Two-dimensional H₂⁺ at a bond length of 1.5 in a trap: bounding the mean inverse distance from a nucleus from both sides by a moment bootstrap

An electron moves in the xz plane around two fixed nuclei on the z axis: A, of charge 1, at z = −0.75, and B, of charge 1, at z = 0.75. Its distances are a from A, b from B and r from the origin. A harmonic trap of frequency 4 is centred on the origin. E is the ground-state energy. In atomic units, without the constant Coulomb energy between A and B,
  H = −∇²/2 + V, with V = −1/a − 1/b + 8r².
Take it as known from a trial state that E ≤ 0.55689. The trial state's other means are not bounds, however. The task is to bound the mean inverse distance from a nucleus in the exact state, without a basis set.

Use the elliptic coordinates λ = 2(a + b)/3 and μ = 2(a − b)/3, and let p = λ² − μ², so that λ ≥ 1, −1 ≤ μ ≤ 1 and V = 9(−1 + λ² + μ²)/2 − 8λ/(3p). The lowest state is unique and has no nodes, so it is a function of λ and μ that is even in μ. With Δ = ∇²,
  |∇λ|² = 16(λ² − 1)/(9p), |∇μ|² = 16(1 − μ²)/(9p), ∇λ·∇μ = 0, Δλ = 16λ/(9p), Δμ = −16μ/(9p).
The quantity to bound is the mean of O = 4λ/(3p). In the trial state, which comes from a large variational calculation, this mean is about 2.01 (computed).

Let ψ be the lowest state, ⟨X⟩ the mean of X with weight |ψ|², and g = ∇ ln ψ. For any function f, ⟨f(H − E)⟩ = 0, which after integrating by parts reads
  ⟨f|g|²/2 + f(V − E) − Δf/4⟩ = 0.
For any vector field Y, integrating by parts gives
  ⟨Y·g + div Y/2⟩ = 0,
where div(h∇v) = ∇h·∇v + hΔv. Here Y and ∇f must stay bounded near the charges, have no jumps, and grow at most like a power, so that no boundary term is left. The bootstrap keeps a few of these identities, forgets that they come from a wave function, and allows any probability distribution of the configuration and of g that satisfies them. The bound is the most extreme mean of any allowed distribution. An identity that this distribution already satisfies can't improve it alone. One that it violates may not either, if other distributions tie with it. To prove a bound, add the identities with multipliers, so that f and Y become sums. Completing the square in g gives
  ⟨f(V − E) − Δf/4 + div Y/2 − |Y|²/(2f)⟩ ≤ 0, provided that f ≥ 0.
As f ≥ 0, this stays true with E raised to 0.55689. Call the function in these brackets U. Then if O + U ≥ C everywhere, ⟨O⟩ ≥ C, and if O − U ≤ C everywhere, ⟨O⟩ ≤ C. “Proved” means that this was verified rigorously for all configurations by Bernstein subdivision. Proved bounds are rounded outwards. Limits are for ε → 0⁺, and a vanishing probability can still add to a mean that is large there. The distributions are rounded, so they meet even the kept identities only to within about 3% of their terms.

Each round scans a list of 26 simple identities for single additions, taking each f with its matching Y. It also looks for groups, by adding all the identities up to some degree and, if they gain, dropping the least useful in turn. It sets aside additions that gain too little, are numerically doubtful, or would bring more than 6 new identities or 14 in all. Of the rest it keeps the one with the largest estimate of ln(old gap/new gap)/(n + 1), even if another has a better bound. Here n is the number of identities added, and the gap is to the trial state's mean of O. Any other additions shown are picked afterwards, and only if their bounds are worse and don't nearly tie. The tests on the distributions also come afterwards, and play no part in the choice.

First the lower bound. Start with (1) and (2):
  (1) f = 1: ⟨|g|²⟩/2 + 9⟨−1 + λ² + μ²⟩/2 − 8⟨λ/p⟩/3 − E = 0.
  (2) Y = ∇λ: ⟨∇λ·g⟩ + 8⟨λ/p⟩/9 = 0.
With f = 0.08 and Y = 0.1∇λ, ⟨O⟩ ≥ 1.08 is proved.
The allowed distribution with the smallest ⟨O⟩ is about this one (computed), which no wave function has:
  probability 1 at λ = 1.23, μ = 0 (in the midplane), with g = −1.25∇λ

Round 1. Some of the candidate identities, tested on this distribution with E = 0.55689:
  (3) f = μ²: ⟨μ²|g|²⟩/2 − 8⟨(1 − μ²)/p⟩/9 + 8⟨μ²/p⟩/9 − 8⟨λμ²/p⟩/3 + 9⟨μ²(−1 + λ² + μ²)⟩/2 − E⟨μ²⟩ = 0.
    Here the left side is 0 − 0.588 + 0 + 0 + 0 + 0 ≈ −0.588.
  (4) Y = μ²∇λ: ⟨μ²∇λ·g⟩ + 8⟨λμ²/p⟩/9 = 0.
    Here the left side is 0 + 0 ≈ 0.00.
  (5) Y = λμ∇μ: ⟨λμ∇μ·g⟩ + 8⟨λ/p⟩/9 − 16⟨λμ²/p⟩/9 = 0.
    Here the left side is 0 + 0.723 + 0 ≈ 0.723.
  (6) f = λ: ⟨λ|g|²⟩/2 − 4⟨λ/p⟩/9 − 8⟨λ²/p⟩/3 + 9⟨λ(−1 + λ² + μ²)⟩/2 − E⟨λ⟩ = 0.
    Here the left side is 0.58 − 0.36 − 2.67 + 2.84 − 0.68 ≈ −0.29.
  (7) Y = λ∇λ: ⟨λ∇λ·g⟩ + 16⟨λ²/p⟩/9 − 8⟨1/p⟩/9 = 0.
    Here the left side is −0.93 + 1.78 − 0.59 ≈ 0.26.
  (8) Y = μ∇μ: ⟨μ∇μ·g⟩ + 8⟨1/p⟩/9 − 16⟨μ²/p⟩/9 = 0.
    Here the left side is 0 + 0.588 + 0 ≈ 0.588.
Adding identities to those kept so far would give (computed):
  (3) and (4): ⟨O⟩ ≥ 1.14
  (5): ⟨O⟩ ≥ 1.46
  (6) and (7): ⟨O⟩ ≥ 1.20
  (7): ⟨O⟩ ≥ 1.14
  (8): ⟨O⟩ ≥ 1.48
  (7) and (8): ⟨O⟩ ≥ 1.72
Keep (7) and (8). With f = 0.503 and Y = 1.13λ∇λ + 1.12μ∇μ, ⟨O⟩ ≥ 1.71 is proved.

Round 2. Some of the candidate identities:
  (9) Y = μ³∇μ: ⟨μ³∇μ·g⟩ + 8⟨μ²/p⟩/3 − 32⟨μ⁴/p⟩/9 = 0.
  (10) f = λ²: ⟨λ²|g|²⟩/2 − 8⟨(λ² − 1)/p⟩/9 − 8⟨λ²/p⟩/9 − 8⟨λ³/p⟩/3 + 9⟨λ²(−1 + λ² + μ²)⟩/2 − E⟨λ²⟩ = 0.
  (11) Y = λ²∇λ: ⟨λ²∇λ·g⟩ + 8⟨λ³/p⟩/3 − 16⟨λ/p⟩/9 = 0.
Adding identities to those kept so far would give (computed):
  (9): ⟨O⟩ ≥ 1.781
  (10) and (11): no gain (meaning under about 1% of what is left to gain)
  (6): no gain
  (5): no gain
Keep (9). With f = 1.564 and Y = (0.7 + 3.3λ)∇λ + (2.3μ − 1.5μ³)∇μ, ⟨O⟩ ≥ 1.77 is proved.
The allowed distribution with the smallest ⟨O⟩ is about this one (computed), which no wave function has:
  probability 0.61 at λ = 1, μ = 0.4 (between A and B, 0.45 from B), with g = −2.56∇λ − 0.53∇μ
  probability 0.3 at λ = 1.26, μ = 0.4 (0.65 from B), with g = −3.11∇λ − 0.53∇μ
  probability 0.09 at λ = 1.244, μ = 1 (on the axis, 0.18 from B), with g = −3.07∇λ − 0.51∇μ
  probability 0.28ε at λ = 1 + ε, μ = 1 (at B), with g = −2.56∇λ − 0.51∇μ

Round 3. Some of the candidate identities, tested on this distribution with E = 0.55689:
  (6) as above.
    Here the left side is 2.48 − 0.59 − 3.88 + 2.49 − 0.61 ≈ −0.11.
  (10) as above.
    Here the left side is 3.07 − 0.19 − 1.29 − 4.27 + 3.01 − 0.68 ≈ −0.35.
  (11) as above.
    Here the left side is −1.84 + 4.27 − 2.37 ≈ 0.06.
  (12) Y = μ⁵∇μ: ⟨μ⁵∇μ·g⟩ + 40⟨μ⁴/p⟩/9 − 16⟨μ⁶/p⟩/3 = 0.
    Here the left side is −0.008 + 1.46 − 1.64 ≈ −0.19.
Adding identities to those kept so far would give (computed):
  (6): no gain
  (10) and (11): ⟨O⟩ ≥ 1.787
  (12): ⟨O⟩ ≥ 1.910
Keep (12). With f = 3.4294 and Y = (1.92 + 7.1λ)∇λ + (4.08μ − 3μ³ − 0.9μ⁵)∇μ, ⟨O⟩ ≥ 1.906 is proved.
One more round was tried, but did not end in a better proved bound.

Now the upper bound. Start with (1) and (2).
With f = 0.8 and Y = 4∇λ, ⟨O⟩ ≤ 13.5 is proved.
The allowed distribution with the largest ⟨O⟩ is about this one (computed), which no wave function has:
  probability 0.967 at λ = 1.051, μ = 1 (on the axis, 0.038 from B), with g = −5∇λ
  probability 0.033 at λ = 1.05, μ = 1 (on the axis, 0.038 from B), with g = −5∇λ

Round 1. Some of the candidate identities, tested on this distribution with E = 0.55689:
  (6) as above.
    Here the left side is 23.4 − 4.5 − 28.2 + 5.2 − 0.6 ≈ −4.7.
  (7) as above.
    Here the left side is −9.3 + 18.8 − 8.5 ≈ 1.0.
  (4) as above.
    Here the left side is −8.89 + 8.94 ≈ 0.05.
  (8) as above.
    Here the left side is 0 + 8.5 − 17.0 ≈ −8.5.
Adding identities to those kept so far would give (computed):
  (6) and (7): ⟨O⟩ ≤ 12.4
  (4): no gain
  (8): ⟨O⟩ ≤ 3.0
Keep (8). With f = 0.65 and Y = 2.1∇λ − 1.46μ∇μ, ⟨O⟩ ≤ 2.98 is proved.
The allowed distribution with the largest ⟨O⟩ is about this one (computed), which no wave function has:
  probability 0.54 at λ = 1.081, μ = 0.62 (0.35 from B), with g = −3.23∇λ + 1.39∇μ
  probability 0.27 at λ = 1.08, μ = 0.16 (0.69 from B), with g = −3.23∇λ + 0.36∇μ
  probability 0.19 at λ = 1.081, μ = 1 (on the axis, 0.061 from B), with g = −3.23∇λ + 2.25∇μ

Round 2. Some of the candidate identities, tested on this distribution with E = 0.55689:
  (7) as above.
    Here the left side is −2.14 + 4.26 − 1.82 ≈ 0.30.
  (3) as above.
    Here the left side is 2.47 − 0.58 + 1.24 − 4.03 + 1.52 − 0.23 ≈ 0.39.
  (4) as above.
    Here the left side is −1.35 + 1.34 ≈ −0.01.
Adding identities to those kept so far would give (computed):
  (7): ⟨O⟩ ≤ 2.66
  (3) and (4): ⟨O⟩ ≤ 2.89
Keep (7). With f = 0.59 and Y = (0.95 + λ)∇λ − 1.32μ∇μ, ⟨O⟩ ≤ 2.68 is proved.
The allowed distribution with the largest ⟨O⟩ is about this one (computed), which no wave function has:
  probability 0.448 at λ = 1.2, μ = 0.5 (0.53 from B), with g = −3.64∇λ + 1.12∇μ
  probability 0.28 at λ = 1, μ = 0 (between A and B, in the midplane), with g = −3.31∇λ
  probability 0.26 at λ = 1.22, μ = 0.4 (0.62 from B), with g = −3.68∇λ + 0.89∇μ
  probability 0.012 at λ = 1.2, μ = 1 (on the axis, 0.15 from B), with g = −3.64∇λ + 2.24∇μ
  probability 2ε at λ = 1 + ε, μ = 1 (at B), with g = −3.31∇λ + 2.24∇μ

Round 3. Some of the candidate identities, tested on this distribution with E = 0.55689:
  (10) as above.
    Here the left side is 5.35 − 0.24 − 1.91 − 6.22 + 3.24 − 0.74 ≈ −0.52.
  (11) as above.
    Here the left side is −2.59 + 6.22 − 3.56 ≈ 0.07.
  (5) as above.
    Here the left side is 0.46 + 1.78 − 2.10 ≈ 0.14.
  (6) as above.
    Here the left side is 4.43 − 0.89 − 5.74 + 2.69 − 0.64 ≈ −0.15.
  (4) as above.
    Here the left side is −0.45 + 1.05 ≈ 0.60.
  (9) as above.
    Here the left side is 0.09 + 3.07 − 3.75 ≈ −0.59.
Adding identities to those kept so far would give (computed):
  (10) and (11): no gain
  (5): no gain
  (6): no gain
  (4): no gain
  (9): ⟨O⟩ ≤ 2.16
Keep (9). With f = 3.998 and Y = (3.1 + 8λ)∇λ + (2.54μ − 5μ³)∇μ, ⟨O⟩ ≤ 2.164 is proved.
One more round was tried, but did not end in a better proved bound.

Together, 1.906 ≤ ⟨O⟩ ≤ 2.164.